Error bounds on the dipole moment μ_y of sulfine

Sulfine, H₂CSO, has a symmetric H₂C–S unit in the yz plane, with z pointing from C to S, and O turned about z by τ from the +y side. It has C–H = 1.09 Å, C–S = 1.62 Å, S–O = 1.50 Å, ∠HCS = 119°, ∠CSO = 114° and τ = 0°. Ĥ is the Coulomb Hamiltonian of 14 electrons (18 more are frozen) in 10 orbitals: 9a′² 10a′² 11a′² 2a″² 12a′² 13a′² 3a″² of Hartree–Fock (RHF) in cc-pVDZ, and the lowest 3 of the 5 virtual combinations closest to the STO-3G space. Its rounded integrals define a finite-basis problem, not the continuum one. Energies are in mEh, with totals counted from E(RHF) = −511.333 Eh. The Fock levels are 9a′ −813, 10a′ −663 (47% on C), 11a′ −623 (38% on O), 2a″ −560 (47% on S), 12a′ −534 (51% on O), 13a′ −422 (62% on O), 3a″ −370 (45% on C), 4a″ 132 (47% on C), 14a′ 439 (42% on S) and 15a′ 495 (41% on S). Percentages are uncertified weights of orbitals on sets of like atoms and, below, of vectors in excitations i → a of the RHF determinant (only the largest are listed).

ψ is the lowest of 2528 ¹A′ states (in Cs), and A is the dipole moment μ_y, Σqy over all charges q, about the centre of nuclear charge (in D). Operators are projected on these states. Enclose ⟨A⟩ in ψ from the means E, a and standard deviations σ, Δ of Ĥ, A in trial states φ: Ritz vectors in the Hartree–Fock determinant's Krylov spaces. A sharp floor under the second level may be used. Bounds are rounded outwards. Widths are taken from the printed bounds; other table entries, intermediate steps and diagnostics use unrounded values.

As an exception, ratios quoted in the text come from the printed numbers. Bounds on sin θ are rounded up, and the worst-case cos θ down.

The one-electron matrix of A has the rounded eigenvalues −5.45, −4.65, −4.59, −1.75, 0.65, 1.54, 1.55, 1.79, 3.16, 4.69, and the frozen electrons add 6.10. Filling the unrounded ones from either end with 7 pairs gives A₋ = −19.4 ≤ A ≤ A₊ = 29.4. Shell by shell, RHF gives 6.102 (frozen electrons) + 2×0.715 (9a′) + 2×1.646 (10a′) − 2×1.554 (11a′) − 2×1.555 (2a″) − 2×1.487 (12a′) − 2×1.540 (13a′) − 2×0.687 (3a″) ≈ −2.82. The determinant's Δ² = 2×1.96² (12a′ → 14a′) + 2×1.63² (11a′ → 14a′) + 2×1.41² (2a″ → 4a″) + 2×1.21² (3a″ → 4a″) + 2×1.12² (11a′ → 15a′) + 2×0.884² (10a′ → 15a′) + … ≈ 5.14², and its σ² = 292² is 15% 3a″² → 4a″², 10% 13a′ 3a″ → 4a″ 15a′ and 6.9% 2a″ 12a′ → 4a″ 14a′. The second ¹A′ level (66% 3a″ → 4a″), rounded down, is β = 216. A verified Cholesky factorization of Ĥ − β plus a rank-one term proves that only ψ lies below it (this step needs the whole matrix, and is not timed below).

Write ψ = φ cos θ + χ sin θ, with χ ⊥ φ. Any admixture of levels above β adds to the spread of φ's energy, so (Temple, Eckart) tan θ ≤ σ/(β − E), which for Krylov 2 is 144.2/(216 + 56.5): at worst, sin θ = 0.4678 and cos θ = 0.8838. If B ⪰ 0 has mean b in φ, Cauchy–Schwarz gives ⟨B⟩ ≥ ⟨ψ|B|φ⟩²/b ≥ (b cos θ − Δ sin θ)²/b for a positive bracket (Weinhold). Here a = −2.71 and Δ = 4.626. For B = A + 19.4 the bracket is 16.69×0.8838 − 4.626×0.4678 = 12.59, so ⟨A⟩ ≥ −19.4 + 12.59²/16.69 ≈ −10.0. For B = 29.4 − A the bracket is 32.11×0.8838 − 4.626×0.4678 = 26.21, so ⟨A⟩ ≤ 29.4 − 26.21²/32.11 ≈ 8.0.

The same steps for each trial state, with the milliseconds taken to find it, give:
φ | dimension | ms | E | σ | a | Δ | sin θ ≤ | lower | upper
RHF | 1 | <0.1 | 0.0 | 292 | −2.82 | 5.14 | 0.804 | −17.5 | 22.4
Krylov 2 | 2 | 7 | −56.5 | 144 | −2.71 | 4.63 | 0.468 | −10.0 | 8.0
Krylov 4 | 4 | 13 | −68.2 | 70.7 | −2.59 | 4.55 | 0.242 | −5.7 | 1.4
Krylov 6 | 6 | 18 | −70.6 | 35.4 | −2.50 | 4.61 | 0.123 | −3.9 | −0.9
Krylov 8 | 8 | 22 | −71.3 | 16.5 | −2.46 | 4.63 | 0.0573 | −3.1 | −1.8
Krylov 12 | 12 | 32 | −71.5 | 3.89 | −2.43 | 4.63 | 0.0136 | −2.56 | −2.29
Krylov 16 | 16 | 41 | −71.5 | 0.666 | −2.419 | 4.63 | 0.00232 | −2.441 | −2.397
Krylov 24 | 24 | 60 | −71.5 | 0.0137 | −2.41877 | 4.63 | 4.78×10⁻⁵ | −2.41922 | −2.41832

The RHF value, −2.820496, is first excluded by Krylov 12, and Krylov 24 proves that correlation in this space raises ⟨A⟩ by 0.40127 to 0.40218 D. ⟨A⟩ is negative, as Krylov 6 is the first to prove. The width at Krylov 24 is 0.22% of 0.401, the distance from RHF's −2.820 to the uncertified true −2.419.

Diagonalization (uncertified) gives E₀ = −71.49 and ⟨A⟩ = −2.418767, and locates the slack. For some of the trial states, the table compares the bound on sin θ that an exact E₀ would allow with the true value, and then shows what the error χ is made of and how much it changes ⟨A⟩:
φ | E − E₀ | Eckart's √((E − E₀)/(β − E₀)) | true sin θ | χ | cosine of χ and (A − a)φ | linear term, sin 2θ ⟨χ, Aφ⟩ | ⟨A⟩ − a
Krylov 2 | 15 | 0.23 | 0.15 | 65% doubles | 0.20 | 0.27 | 0.29
Krylov 4 | 3.3 | 0.11 | 0.079 | 57% doubles | 0.22 | 0.16 | 0.17
Krylov 6 | 0.88 | 0.056 | 0.042 | 54% singles | 0.21 | 0.080 | 0.086
Krylov 8 | 0.21 | 0.027 | 0.021 | 70% singles | 0.19 | 0.038 | 0.039
Krylov 12 | 0.011 | 0.0062 | 0.0045 | 68% singles | 0.26 | 0.011 | 0.011

At Krylov 4, the bound on sin θ is 3.1 times the truth: it allows for an error only 287 above E₀, while the root-mean-square excitation is 896. For Krylov 4, (A − a)φ is 91% singles and χ mainly doubles, and taking the two as parallel overstates the linear term 4.5-fold.

With Krylov 24's sin θ ≤ 4.78×10⁻⁵, other observables are bounded too:
observable | range | RHF | a | Δ | lower | upper
quadrupole moment Θ_xx, ½Σq(3x² − r²) over all charges q, about the centre of nuclear charge (in ea₀²) | [−20.4, 11.3] | −0.108 | −0.27436 | 4.34 | −0.27478 | −0.27394
inverse-distance sum at H, Σ1/r over the active electrons, with r measured from the H nucleus, averaged over the 2 such atoms (in a₀⁻¹) | [3.15, 5.52] | 4.4897 | 4.501364 | 0.245 | 4.501340 | 4.501388

Varying C–S, with new orbitals, Krylov 24 gives:
C–S | β − E | σ | sin θ ≤ | range | a | Δ | lower | upper
1.40 Å | 332 | 0.00509 | 1.54×10⁻⁵ | [−20.5, 30.7] | −2.64286 | 5.28 | −2.64303 | −2.64270
1.62 Å | 287 | 0.0137 | 4.78×10⁻⁵ | [−19.4, 29.4] | −2.41877 | 4.63 | −2.41922 | −2.41832
1.90 Å | 229 | 0.0397 | 0.000174 | [−18.5, 29.1] | −2.2230 | 4.47 | −2.2246 | −2.2214
2.20 Å | 152 | 0.124 | 0.000819 | [−17.8, 29.2] | −2.156 | 4.54 | −2.164 | −2.148
2.60 Å | 49 | 1.29 | 0.0261 | [−17.8, 29.1] | −1.97 | 4.61 | −2.22 | −1.70

So ⟨A⟩ rises at each step up to 2.20 Å.